⁶³Ni in the p3/2–f5/2–p1/2–g9/2 shell model with a surface delta force

⁶³Ni is modelled as seven neutrons outside an inert ⁵⁶Ni core, in the finite basis of the orbits 1p3/2, 0f5/2, 1p1/2 and 0g9/2 at ε = 0, 0.8, 1.1 and 3.5 MeV. They interact only through the surface delta force −4πA δ(Ω₁₂), with all radial integrals set to 1 and A = 0.25 MeV. Bound the ground-state energy E, the lowest of 13,379 levels.

Bounds are rounded outwards (lower ones down, upper ones up). Gaps come from the printed numbers, and each set of other percentages is rounded to sum to 100%, counting any unlisted rest.

Some diagonal elements of the interaction V, in MeV:
p3/2–p3/2, J = 0, 2: −0.50, −0.10
p3/2–f5/2, J = 1…4: 0, −0.09, 0, −0.29
p3/2–p1/2, J = 1, 2: 0, −0.20
f5/2–f5/2, J = 0, 2, 4: −0.75, −0.17, −0.07
f5/2–p1/2, J = 2, 3: −0.30, 0
p1/2–p1/2, J = 0: −0.25
Between J = 0 pairs in p3/2, f5/2, p1/2, g9/2, V ≈ [−0.50, −0.61, −0.35, −0.79; −0.61, −0.75, −0.43, −0.97; −0.35, −0.43, −0.25, −0.56; −0.79, −0.97, −0.56, −1.25].

Average over all determinants of (p3/2)⁴ (f5/2)³. Pair counts times means of the unrounded V are 6·(−0.167) for p3/2–p3/2, 12·(−0.125) for p3/2–f5/2 and 3·(−0.150) for f5/2–f5/2. With Σε = 2.4, this centroid, which E can't exceed, is about −0.55.

H is the sum over 21 pairs of V + (ε₁ + ε₂)/6, whose lowest eigenvalues are at least −2.201 (J = 0⁺), −0.804 (J = 2⁺), −0.248 (J = 4⁺) and 0.031 (J = 2⁺). So E ≥ 21·(−2.201) ≥ −46.23. By Sasaki's bound one pair state holds at most (7 − 1)/2 = 3 pairs, so filling the multiplets gives E ≥ 3·(−2.201) + 15·(−0.804) + 3·(−0.248) ≥ −19.41.

Minimizing ⟨H⟩ over two-body density matrices that obey necessary conditions gives a lower bound. Coupled to good angular momentum, the matrix has 65 entries. D, Q and G require ⟨O†O⟩ ≥ 0 for O = aa, a†a† and a†a, and T1 and T2 require ⟨O†O + OO†⟩ ≥ 0 for a†a†a† and a†a†a, in blocks labelled by the rank and parity of O. Where a row's optimum clearly violates a block not yet imposed, one is named.
conditions | blocks, largest size | E ≥ | gap | violated eigenvalue | time
D | 13, 6 | −46.21 | 3674% | G(1⁺): −2.4 | 40 ms
DQ | 26, 6 | −46.21 | 3674% | G(1⁺): −2.4 | 60 ms
DG | 29, 9 | −2.75 | 82% | Q(0⁺): −0.14 | 0.1 s
DQG | 42, 9 | −2.72 | 79% | T2(3/2⁻): −0.046 | 0.1 s
+T1 | 63, 16 | −2.72 | 79% | T2(3/2⁻): −0.043 | 0.3 s
+T2 | 88, 50 | −2.60 | 69% | – | 2 s
From above, Hartree–Fock (0.2 s) gives −0.85 and diagonalization in the better parity sector (6,700 states, 0.5 s) gives −1.76. So −2.60 ≤ E ≤ −1.76 MeV, with the lower bound from the +T2 row, whose own certificate isn't printed. Gaps to that upper bound are shares of 1.21 MeV, the trial state's gain below the centroid.

In the trial state, the DQG certificate's squares make up its gap of 0.96 MeV (G 93%, D 6%, Q 1%). Of its 16 G blocks, these matter most. Listed, from unrounded values, are the lowest eigenvalue at the DQ optimum, the MeV lost if the block is dropped, its squares' value in the trial state, and the main transitions in its leading square.
block | eigenvalue | loss | value | transitions
(1⁺) | −2.41 | 2.3 | 0.29 | 95% g9/2→g9/2
(3⁺) | −2.41 | 0.57 | 0.27 | 95% g9/2→g9/2
(3⁻) | −1.55 | 0.060 | 0.03 | 71% g9/2→p3/2, 25% g9/2→f5/2
(2⁺) | −2.15 | 0.027 | 0.12 | 42% p1/2→p3/2, 20% p1/2→f5/2, 16% f5/2→p3/2
(2⁻) | −1.39 | 0.020 | 0.03 | 95% g9/2→f5/2, 5% f5/2→g9/2
(5⁻) | −1.55 | 0.019 | 0.02 | 46% g9/2→f5/2, 32% g9/2→p1/2, 16% g9/2→p3/2
(4⁻) | −1.55 | 0.0091 | 0.02 | 42% g9/2→p3/2, 27% g9/2→p1/2, 25% g9/2→f5/2

The orbits' occupations (uncertified), and the number of pairs in the fullest J = 0 state, with I the total spin:
optimum | p3/2 | f5/2 | p1/2 | g9/2 | pairs | ⟨I²⟩
DQ | 1.93 | 2.30 | 0.71 | 2.06 | 21.00 | −394.4
DQG | 3.42 | 2.80 | 0.52 | 0.27 | 1.83 | 0.0
+T1 | 3.42 | 2.79 | 0.53 | 0.27 | 1.84 | 0.0
+T2 | 3.40 | 2.80 | 0.55 | 0.25 | 1.86 | 0.2
Hartree–Fock | 3.93 | 2.76 | 0.31 | 0 | 0.96 | 9.2
diagonalization | 3.56 | 2.84 | 0.43 | 0.17 | 1.34 | 8.8
The +T2 optimum is still no state, as an odd number of nucleons has ⟨I²⟩ ≥ 3/4.

With ⟨H⟩ ≤ −1.75 (just above the upper bound) added, the last rung proves that the lowest state has, on average, 1.94 to 4.00 nucleons in p3/2, 1.27 to 4.33 in f5/2, 0.00 to 1.85 in p1/2 and 0.00 to 1.04 in g9/2.